A moment hierarchy for spins 5/2 on a polyhedron of 18 triangles, 3 quadrilaterals and 2 hexagons

All 18 sites have spin s = 5/2. H = Σ J Sᵢ·Sⱼ over 39 bonds:
J = 1 on the path 1–2–…–18, 1–3, 1–4, 1–15, 2–8, 2–9, 3–5, 3–6, 4–13, 4–15, 5–13, 6–8, 7–10, 7–11, 8–10, 9–17, 10–17, 11–18, 12–14, 12–18, 14–16, 14–18, 16–18
It has 1.0×10¹⁴ states and 12 site symmetries. Enclose its ground-state energy E₀.

Bounds are rounded outwards (lower ones down, upper ones up). Gaps and percentages come from the printed bounds.

Luttinger–Tisza. As a matrix, J + diag(μ) ⪰ 0 for μ = 1.68 on {1,5,7,9,12,16}, 2.52 on {2,6,11,13,15,17} and 2.59 on {3,4,8,10,14,18}. Then H + ½Σ μSᵢ² is a sum of squares, and E₀ ≥ −½Σ μ s(s+1) = −½(6×1.68×8.75 + 6×2.52×8.75 + 6×2.59×8.75) ≥ −178.24. With s² instead, unentangled states have ⟨H⟩ ≥ −127.32.

Or split H into solvable pieces and their symmetry images, and add up the minima. S(A) sums the spins on the sites A:
  0.5 S(1,2,3)² ≥ 0.5×(1/2)×(3/2) = 0.375 [12 images]
  S₃·S₄ ≥ −(5/2)×(5/2 + 1) = −8.75; likewise S₈·S₁₀ and S₁₄·S₁₈
Subtract the squares' s(s+1) terms, 18×8.75 = 157.5. So E₀ ≥ 12×0.375 − 3×8.75 − 157.5 = −179.25. Luttinger–Tisza's optimum would make 0.5 S(1,2,3)² ≈ 0.30, below its minimum.

From above, couple spins of sizes a and b to c (a ⊗ b → c), step by step. In a coupled state Sᵢ acts as gᵢS(A) (projection theorem), with g = 1 at first. Joining A to B adds the energy K times the product S(A)·S(B), where K = Σ J gᵢgⱼ over the bonds between them:
  Align S(1,5,8,11,14,17) to 15: g = 1/6.
  Align S(2,4,6) to 15/2: g = 1/3.
  Align S(7,9,13,15,18) to 25/2: g = 1/5.
  Align S(10,12,16) to 15/2: g = 1/3.
  S(2,4,6) with S₃, 15/2 ⊗ 5/2 → 5: product (30 − 63.75 − 8.75)/2 = −21.25, K = 3×1×(1/3) = 1, energy −21.25; g scales by (63.75 − 21.25)/30 = 17/12 and −5/12.
  S(2,3,4,6) with S(10,12,16), 5 ⊗ 15/2 → 25/2: product (168.75 − 30 − 63.75)/2 = 37.5, K = 0, energy 0; g scales by (30 + 37.5)/168.75 = 2/5 and 3/5.
  S(1,5,8,11,14,17) with S(2,3,4,6,10,12,16), 15 ⊗ 25/2 → 25/2: product (168.75 − 240 − 168.75)/2 = −120, K = 6×1×(1/6)×(17/90) + 2×1×(−1/6)×(1/6) + 7×1×(1/6)×(1/5) = 11/30, energy −44; g scales by (240 − 120)/168.75 = 32/45 and 13/45.
  S(1…6,8,10,11,12,14,16,17) with S(7,9,13,15,18), 25/2 ⊗ 25/2 → 0: product (0 − 168.75 − 168.75)/2 = −168.75, K = 11×1×(16/135)×(1/5) + 4×1×(221/4050)×(1/5) + 6×1×(13/225)×(1/5) = 3784/10125, energy −946/15.
So E₀ ≤ −21.25 − 44 − 946/15 = −7699/60, with S = 0.

Matrix-product states of spin 0 keeping 10, 30, 100 and 300 multiplets (110 s) certify E₀ ≤ −134.60, −141.67, −143.75 and −144.33. From below, minimize ⟨H⟩ over moments that obey ⟨O†O⟩ ≥ 0 for O in a growing span of operators, and two commutator conditions that any ground state meets. Quadratics are Sᵢ·Sⱼ, Sᵢ×Sⱼ and the symmetric traceless tensors SᵢᵃSⱼᵇ (also with i = j). Gaps are relative to the best trial energy, −144.33:
  the identity and the 18 spins, which is Luttinger–Tisza with the best μ (20 moments, <0.1 s): E₀ ≥ −177.97, gap 23%
  + quadratics on the 39 bonds (275 moments, 0.3 s): E₀ ≥ −150.76, gap 4.5%
  + quadratics on 96 pairs within distance 2 (920 moments, 2 s): E₀ ≥ −149.42, gap 3.5%
  + quadratics on all 153 pairs (1096 moments, 6 s): E₀ ≥ −148.86, gap 3.1%
  + ⟨[H, Sᵢ·Sⱼ×Sₖ]⟩ = 0 (1096 moments, 5 s): E₀ ≥ −148.69, gap 3.0%
  + ⟨[O†, [H, O]]⟩ ≥ 0 (1096 moments, 17 s): E₀ ≥ −148.06, gap 2.6%
So −8.226 ≤ E₀/18 ≤ −8.018. Entanglement gains at least −127.32 + 144.33 = 17.01, and the enclosure's width, 3.73, is 22% of that.

The quadratics gain 29.11 in reaching −148.86. That bound falls to −152.68 (13% of the gain lost) without Sᵢ·Sⱼ, falls to −172.84 (82% of the gain lost) without Sᵢ×Sⱼ and falls to −148.90 (under 1% of the gain lost) without the tensors.

Uncertified mean ⟨Sᵢ·Sⱼ⟩ in the last relaxation (trial state in brackets), for 78 of the 153 pairs:
  distance 1: −4.91 (−4.30) on 12 pairs like 1–2, −1.65 (−1.93) on 12 pairs like 1–3, −4.25 (−4.34) on 12 pairs like 2–3, −6.09 (−5.83) on 3 pairs like 3–4
  distance 2: 4.00 (5.24) on 3 pairs like 1–5, −2.08 (−2.88) on 12 pairs like 1–6, 3.06 (4.37) on 12 pairs like 1–8
  distance 3: −0.26 (−1.35) on 6 pairs like 1–7
  distance 4: 2.67 (3.73) on 6 pairs like 1–11
The pieces' gap of 24% arises as the trial state's unrounded correlations give 0.5 S(1,2,3)² ≈ 2.6 against 0.375 and S₃·S₄ ≈ −5.8 against −8.75.

With ⟨H⟩ at most the trial energy, quadratics and commutators certify that in any ground state ⟨Sᵢ·Sⱼ⟩, averaged over the 12 pairs like 1–3, is in [−3.02, 0.06], which leaves its sign open. Likewise S(S+1) ≤ 35.2, so the total spin is at most 5.